Ten impenetrable particles of unequal masses

Point particles of masses 1, 1, 1, 1, 1, 1, 2, 1, 6 and 1 keep that order in a hard box of length 1. H = −Σ(1/mᵢ)∂ᵢ², and ψ vanishes at every contact, so this is a billiard in a 10-simplex. Bound its ground energy E, in units of π².

Bounds are rounded outwards (lower ones down, upper ones up). Percentages come from the printed bounds.

Equal masses m are free fermions with E = 385/m, and adding mass lowers E, so 385/6 ≤ E ≤ 385.

Let s₀, …, s₁₀ be the gaps. Their product φ is positive, and its local energy Hφ/φ, whose minimum is a lower bound (Barta), is 2/(s₀s₁) + 2/(s₁s₂) + 2/(s₂s₃) + 2/(s₃s₄) + 2/(s₄s₅) + 2/(s₅s₆) + 1/(s₆s₇) + 2/(s₇s₈) + 1/(3s₈s₉) + 2/(s₉s₁₀). Apply AM–GM with the weights (7, 5, 5, 5, 5, 6, 3, 7, 1, 8)/52. The resulting monomial is least at s = (7, 12, 10, 10, 10, 11, 9, 10, 8, 9, 8)/104, so π²E ≥ 8×52³/(5²⁰·6¹⁰·7²¹·8²⁴·9¹⁸·10⁴⁰·11¹¹·12¹²)^(1/52), or E ≥ 204.8.

Dropping the kinetic energy of every (k + 1)-th particle turns it into a wall that may stand anywhere. A block between walls costs e/length², and by Hölder the blocks together cost at least (Σ∛e)³. Unequal blocks are triangles and tetrahedra, certified by finite elements. Their e and all cube roots are rounded down.

k | frozen particles | blocks' masses and e | cost
1 | 1, 3, 5, 7, 9 | (1) 1; (1) 1; (1) 1; (1) 1; (1) 1 | (1 + 1 + 1 + 1 + 1)³ ≥ 125.0
1 | 2, 4, 6, 8, 10 | (1) 1; (1) 1; (1) 1; (2) 1/2; (6) 1/6 | (1 + 1 + 1 + 0.793 + 0.550)³ ≥ 81.91
2 | 1, 4, 7, 10 | (1, 1) 5; (1, 1) 5; (1, 6) 2.475 | (1.709 + 1.709 + 1.352)³ ≥ 108.5
2 | 2, 5, 8 | (1) 1; (1, 1) 5; (1, 2) 3.643; (6, 1) 2.475 | (1 + 1.709 + 1.538 + 1.352)³ ≥ 175.5
2 | 3, 6, 9 | (1, 1) 5; (1, 1) 5; (2, 1) 3.643; (1) 1 | (1.709 + 1.709 + 1.538 + 1)³ ≥ 211.2
3 | 1, 5, 9 | (1, 1, 1) 14; (1, 2, 1) 11.72; (1) 1 | (2.410 + 2.271 + 1)³ ≥ 183.3
3 | 2, 6, 10 | (1) 1; (1, 1, 1) 14; (2, 1, 6) 6.729 | (1 + 2.410 + 1.887)³ ≥ 148.6
3 | 3, 7 | (1, 1) 5; (1, 1, 1) 14; (1, 6, 1) 9.806 | (1.709 + 2.410 + 2.140)³ ≥ 245.1
3 | 4, 8 | (1, 1, 1) 14; (1, 1, 2) 11.25; (6, 1) 2.475 | (2.410 + 2.240 + 1.352)³ ≥ 216.2

Each particle moves in k of its k + 1 rows, so E ≥ 125.0 + 81.91 ≥ 206.9, E ≥ (108.5 + 175.5 + 211.2)/2 ≥ 247.6 and E ≥ (183.3 + 148.6 + 245.1 + 216.2)/3 ≥ 264.4. From above, try Πsᵃ, with a power a for each gap.

gap | adjacent Σ1/m | a | Σ(1/m)/(2a − 1) | mean s
s₀ | 1 | 5/4 | 2/3 | 3.5/42 = 0.083
s₁ | 1 + 1 = 2 | 3/2 | 1 | 4/42 = 0.095
s₂ | 1 + 1 = 2 | 3/2 | 1 | 4/42 = 0.095
s₃ | 1 + 1 = 2 | 3/2 | 1 | 4/42 = 0.095
s₄ | 1 + 1 = 2 | 3/2 | 1 | 4/42 = 0.095
s₅ | 1 + 1 = 2 | 3/2 | 1 | 4/42 = 0.095
s₆ | 1 + 1/2 = 3/2 | 3/2 | 3/4 | 4/42 = 0.095
s₇ | 1/2 + 1 = 3/2 | 3/2 | 3/4 | 4/42 = 0.095
s₈ | 1 + 1/6 = 7/6 | 5/4 | 7/9 | 3.5/42 = 0.083
s₉ | 1/6 + 1 = 7/6 | 5/4 | 7/9 | 3.5/42 = 0.083
s₁₀ | 1 | 5/4 | 2/3 | 3.5/42 = 0.083

With Σ(2a + 1) = 42 and the fourth column's sum, Dirichlet's integral gives π²E ≤ 41×40×(169/18)/4. A polynomial factor improves on it:

degree | terms | E ≤ | excess over 264.4 | time
0 | 1 | 390.1 | 48% | 8 ms
1 | 11 | 387.1 | 46% | 9 ms
2 | 66 | 357.1 | 35% | 20 ms
3 | 286 | 349.0 | 32% | 0.2 s

So 264.4 ≤ E ≤ 349.0, where the lower bound is that of k = 3. The last trial state has the mean gaps (0.079, 0.099, 0.100, 0.101, 0.100, 0.100, 0.091, 0.090, 0.082, 0.081, 0.077).